Positive kernels for the spin-1 chain with Heisenberg couplings 4/(r + 1)²

Each site n ∈ ℤ has a spin Sₙ of length 1 (ħ = 1), and

H = Σₙ Σᵣ J(r) Sₙ·Sₙ₊ᵣ,

with J(r) = 4/(r + 1)² for every r ≥ 1. Bound the ground-state energy per site, e, with no cut-off on the range.

Bounds are rounded outwards (lower ones down, upper ones up), and each term of a lower bound, such as the self-energy, is rounded down. Gaps and percentages come from the printed numbers.

For a block of ℓ adjacent spins with total spin T, let Q(ℓ) = T² ≥ 0. Summed over positions, it holds each pair at distance r < ℓ with weight 2(ℓ − r), and each Sₙ² with weight ℓ. Since J = 1, 4/9, 1/4, 4/25, 1/9, 4/49, … is convex, the numbers a(ℓ) = [J(ℓ − 1) − 2J(ℓ) + J(ℓ + 1)]/2 are positive: a(4) = 37/1800, a(5) ≈ 0.00971, a(6) ≈ 0.00517, a(7) ≈ 0.00301, …. Per site, the sum of a(ℓ)Q(ℓ) over ℓ ≥ 4 is ½G(0) Sₙ² + Σᵣ G(r) Sₙ·Sₙ₊ᵣ, where G equals J for r ≥ 3 and continues inwards along a straight line, G(2) = 17/50, G(1) = 43/100 and G(0) = 13/25. G is called a positive kernel because this operator is nonnegative.

Taking that operator out of H leaves J − G = 57/100 at r = 1 and 47/450 at r = 2, and the self-energy −(13/50) Sₙ² = −13/25. Apart from that constant, this is the sum of the translates of

K = (57/200) (S₁·S₂ + S₂·S₃) + (47/450) S₁·S₃,

and so at least K's lowest level per site. The sectors of K begin at −607/900 ≈ −0.674 for total spin 0 (1 multiplet), −1351/1800 ≈ −0.7506 for 1 (3), −13/72 ≈ −0.181 for 2 (2) and 607/900 ≈ 0.674 for 3 (1). So e ≥ −0.7506 − 0.52 = −1.2706.

A matrix-product state of bond dimension 24, with blocks of over 49 spins bounded piecewise by Cauchy–Schwarz, gives e ≤ −1.1772. It has ⟨Q(4)⟩ = 1.44, ⟨Q(5)⟩ = 1.60, ⟨Q(6)⟩ = 1.50, ⟨Q(7)⟩ = 1.57 and ⟨Q(12)⟩ = 1.54. Its Σ a(ℓ)⟨Q(ℓ)⟩ over 4 ≤ ℓ ≤ 49 is 0.0676, which is 72% of the gap from −1.1772 down to −1.2706.

Using only blocks with ℓ ≥ 6 gives G(0), …, G(4) ≈ 0.258503, 0.2290, 0.1995, 0.1701, 0.1406, so J − G ≈ 0.7710, 0.2449, 0.0799, 0.0194. Sharing each remaining term unevenly among its copies on five spins gives

K = 0.14 S₁·S₂ + 0.2455 S₂·S₃ + 0.2455 S₃·S₄ + 0.14 S₄·S₅ + 0.08 S₁·S₃ + 0.0849 S₂·S₄ + 0.08 S₃·S₅ + 0.03995 S₁·S₄ + 0.03995 S₂·S₅ + 0.0194 S₁·S₅.

The lowest sectors of K begin at −0.939 for total spin 0, −0.9519 for 1, −0.737 for 2 and −0.444 for 3. So e ≥ −0.9519 − 0.2586 (self-energy) − 0.0002 (rounding of the couplings) = −1.2107.

Below, couplings that fit in a cluster are bounded by minimizing over density matrices with equal left and right marginals. The longer ones are each set to their least value, −2 J(r), or absorbed in a kernel that equals J at those distances. It is the straight line, or an optimized one that may hold any squares of weighted sums of 25 adjacent spins. A gap is the distance to −1.1772 as a fraction of |e| ≈ 1.1772.

spins | ΣJ beyond the cluster | bond by bond | gap | straight line | gap | optimized | gap | its time
3 | 1.1 | −3.716 | 216% | −1.2706 | 7.9% | −1.234 | 4.8% | 0.1 s
4 | 0.89 | −3.202 | 172% | −1.2706 | 7.9% | −1.234 | 4.8% | 0.1 s
5 | 0.73 | −2.754 | 134% | −1.210 | 2.8% | −1.196 | 1.6% | 0.1 s
6 | 0.61 | −2.520 | 114% | −1.210 | 2.8% | −1.196 | 1.6% | 0.3 s
7 | 0.53 | −2.314 | 97% | −1.192 | 1.3% | −1.1843 | 0.60% | 4 s

Altogether −1.1843 ≤ e ≤ −1.1772. The lower bound comes from the table's optimized entry for seven spins, by a separate certificate that is not printed. On seven spins the optimized kernel leaves a gap of 0.0071, 160 times smaller than the 1.1368 from bounding far bonds one by one. The kernels there, and the uncertified means of Sₙ·Sₙ₊ᵣ, are:

r | J | straight-line G | optimized G | mean with the optimized G | in the trial state
0 | – | 0.154 | 0.152 | – | –
1 | 1.0 | 0.141 | 0.147 | −1.403 | −1.387
2 | 0.44 | 0.128 | 0.138 | 0.687 | 0.619
3 | 0.25 | 0.115 | 0.125 | −0.496 | −0.360
4 | 0.16 | 0.102 | 0.110 | 0.424 | 0.210
5 | 0.11 | 0.089 | 0.094 | −0.496 | −0.131
6 | 0.082 | 0.076 | 0.078 | 0.687 | 0.082